One proton and five neutrons in the 0g9/2 shell with J = 0 and J = 1 pairing: bounds on the lowest I = 3, T = 2 level

One proton and five neutrons occupy one j = 9/2 orbit, a finite basis of 20 states, as in the simplest model of ⁸⁶Nb on a ⁸⁰Zr core. In MeV,
H = −n₀ − n₁,
where n_J counts the pairs of angular momentum J = 0, …, 9 (isospin 1 for even J, 0 for odd). Bound E, the lowest of the 13 levels with total spin I = 3 and isospin T = 2.

Bounds are rounded outwards (lower ones down, upper ones up). Gaps and percentages come from the printed numbers.

⟨H⟩ depends only on the mean n_J ≥ 0, so minimizing it under any conditions that every state obeys bounds E from below. There are 6·5/2 = 15 pairs, so E ≥ 15·(−1) = −15. Written as a sum over pairs, T² fixes Y = n₀ + n₂ + n₄ + n₆ + n₈ at T(T + 1)/2 + 3·6·4/8 = 12. Likewise I² fixes X = 2 n₁ + 6 n₂ + 12 n₃ + 20 n₄ + 30 n₅ + 42 n₆ + 56 n₇ + 72 n₈ + 90 n₉ at I(I + 1) + 6·4·j(j + 1) = 12 + 594 = 606. These sum rules give −7.34, at n₀ = 22/3, n₈ = 14/3 and n₉ = 3.

The square of the rank-k multipole operator (k = 2, …, 9) can't be negative. Recoupled into pairs, it is G_k = 6 + 2 Σ R_k(J) n_J ≥ 0, with R_k(J) = −10(−1)^J{9/2 9/2 J; 9/2 9/2 k} (a 6j symbol). The isovector one (k ≥ 1) is G′_k = 18 + 2 (Σ_(J even) − 3 Σ_(J odd)) R_k(J) n_J ≥ 0. The SO(5) quasi-spin Casimir gives n₀ = [(6 − v)(20 − v)/4 + t(t + 1) − 6]/10 at seniority v and reduced isospin t. State counting allows (v, t) = (2, 0), (4, 2), (4, 1) and (6, 2), with n₀ = 6/5, 4/5, 2/5 and 0, so n₀ ≤ 6/5.

Of these 18 inequalities the minimum violates seven. Each step imposes the violated one that raises the bound most. Only the closest runners-up are named, and bounds come from the unrounded minima.
1. G₅ = 6 − (858 n₀ + 338 n₁ − 247 n₂ − 387 n₃ − 17 n₄ + 339 n₅ + 104 n₆ − 376 n₇ + 204 n₈ − 36 n₉)/429 is −10.6 there. Imposing G₅ ≥ 0 gives E ≥ −3.80, at n₀ ≈ 0.799, n₁ = 3, n₂ ≈ 3.13 and n₈ ≈ 8.07. In its place, n₀ ≤ 6/5 would give −4.20, G₃ (which was −11) would give −4.65 and G₇ (which was −8.9) would give −6.38.
2. G₃ = 6 − (6006 n₀ + 4550 n₁ + 2093 n₂ − 555 n₃ − 2429 n₄ − 2709 n₅ − 1120 n₆ + 1568 n₇ + 2940 n₈ − 1764 n₉)/3003 is −10.2 there. Imposing G₃ ≥ 0 gives E ≥ −3.11, at n₀ ≈ 0.103, n₁ = 3, n₄ ≈ 2.10, n₆ ≈ 4.92 and n₈ ≈ 4.88. In its place, G′₉ (which was −1.7) would give −3.77.
3. G′₂ = 18 + (66 n₀ − 174 n₁ + 43 n₂ − 69 n₃ + n₄ + 57 n₅ − 32 n₆ + 96 n₇ − 12 n₈ − 108 n₉)/33 is −4.09 there. Imposing G′₂ ≥ 0 gives E ≥ −3.08, at n₀ = 21/40, n₁ ≈ 2.55, n₄ ≈ 1.62, n₆ ≈ 5.54, n₇ ≈ 0.448 and n₈ ≈ 4.31.
Now all 18 hold. The linear program's multipliers give a certificate, in which no term after the first is negative in this sector. Using Σ n_J = 15,
H = −677/220 + (1/40) n₂ + (13/56) n₃ + (13/22) n₅ + (13/40) G₅ + (13/160) G₃ + (1/160) G′₂ + (2/5) (Y − 12) + (1/165) (X − 606) ≥ −677/220.
Leaving out one group at a time, the linear program falls to −4.20 without the odd-rank G_k and to −3.11 without the G′_k, and can spare seniority or the even-rank G_k.

Trial states in this sector bound E from above. One of greatest G₂, with n_J ≈ 0.46, 0.33, 2.79, 0.71, 2.54, 0.39, 2.24, 0.10, 3.97, 1.47, gives E ≤ −0.79. The best I = 3, T = 2 vector in 153 determinants (20 ms), with n_J ≈ 1.10, 0.45, 1.31, 0.58, 2.66, 0.16, 3.27, 0.91, 3.66, 0.90, gives E ≤ −1.55. The best vector's excess of 1.53 MeV over −3.08 comes from the certificate's terms (multiplier times value in the unrounded state), led by (13/40)·3.04 for G₅ (65%), (13/160)·2.29 for G₃ (12%), (13/56)·0.583 for n₃ (9%), (13/22)·0.160 for n₅ (6%) and (1/160)·13.9 for G′₂ (6%).

For O of the form a†a†a† (T1) or a†a†a (T2), the three-body terms of O†O + OO† ≥ 0 cancel, which leaves 49 matrix conditions on the n_J, of size ≤ 10. Another minimum of the linear program violates 14, above all T2 at rank 5/2 and isospin 1/2. That one implies −35 n₀ − 73 n₁ + 83 n₂ + 17 n₃ + 14 n₄ + 61 n₅ − 3 n₆ + 96 n₇ − 2 n₈ − 20 n₉ ≥ 0, where step 3 has −164, and this cut alone gives −2.76. With all 49, a minimum (uncertified) has n_J ≈ 1.20, 1.29, 1.28, 0.00, 2.33, 0.06, 3.34, 0.55, 3.85, 1.10.
conditions | E ≥ | gap | time
sum rules | −7.34 | 517% | <1 ms
linear program | −3.08 | 137% | 2 ms
+ T1 | −3.08 | 137% | 30 ms
+ T2 | −2.50 | 85% | 60 ms
Gaps to the upper bound are shares of the 1.12 MeV of binding below −0.43, the mean energy of all T = 2 states. So −2.50 ≤ E ≤ −1.55 MeV, with the lower bound from the T2 row, whose own certificate isn't printed.

Adding ⟨H⟩ ≤ −1.55 and extremizing each n_J encloses its mean in the true lowest state.
J | linear program | + T1, T2
0 | 0.00 to 1.20 | 0.00 to 1.20
1 | 0.35 to 2.76 | 0.35 to 1.95
2 | 0.00 to 4.52 | 0.00 to 3.54
3 | 0.00 to 2.65 | 0.00 to 1.92
4 | 0.00 to 7.84 | 0.28 to 6.09
5 | 0.00 to 2.30 | 0.00 to 1.79
6 | 0.00 to 9.69 | 0.31 to 7.74
7 | 0.00 to 2.65 | 0.00 to 2.58
8 | 0.00 to 6.59 | 1.01 to 5.73
9 | 0.00 to 2.50 | 0.00 to 2.12
An average state of this isospin has n₁ = 9/55, so the lowest one has at least 2.1 times as many J = 1 pairs.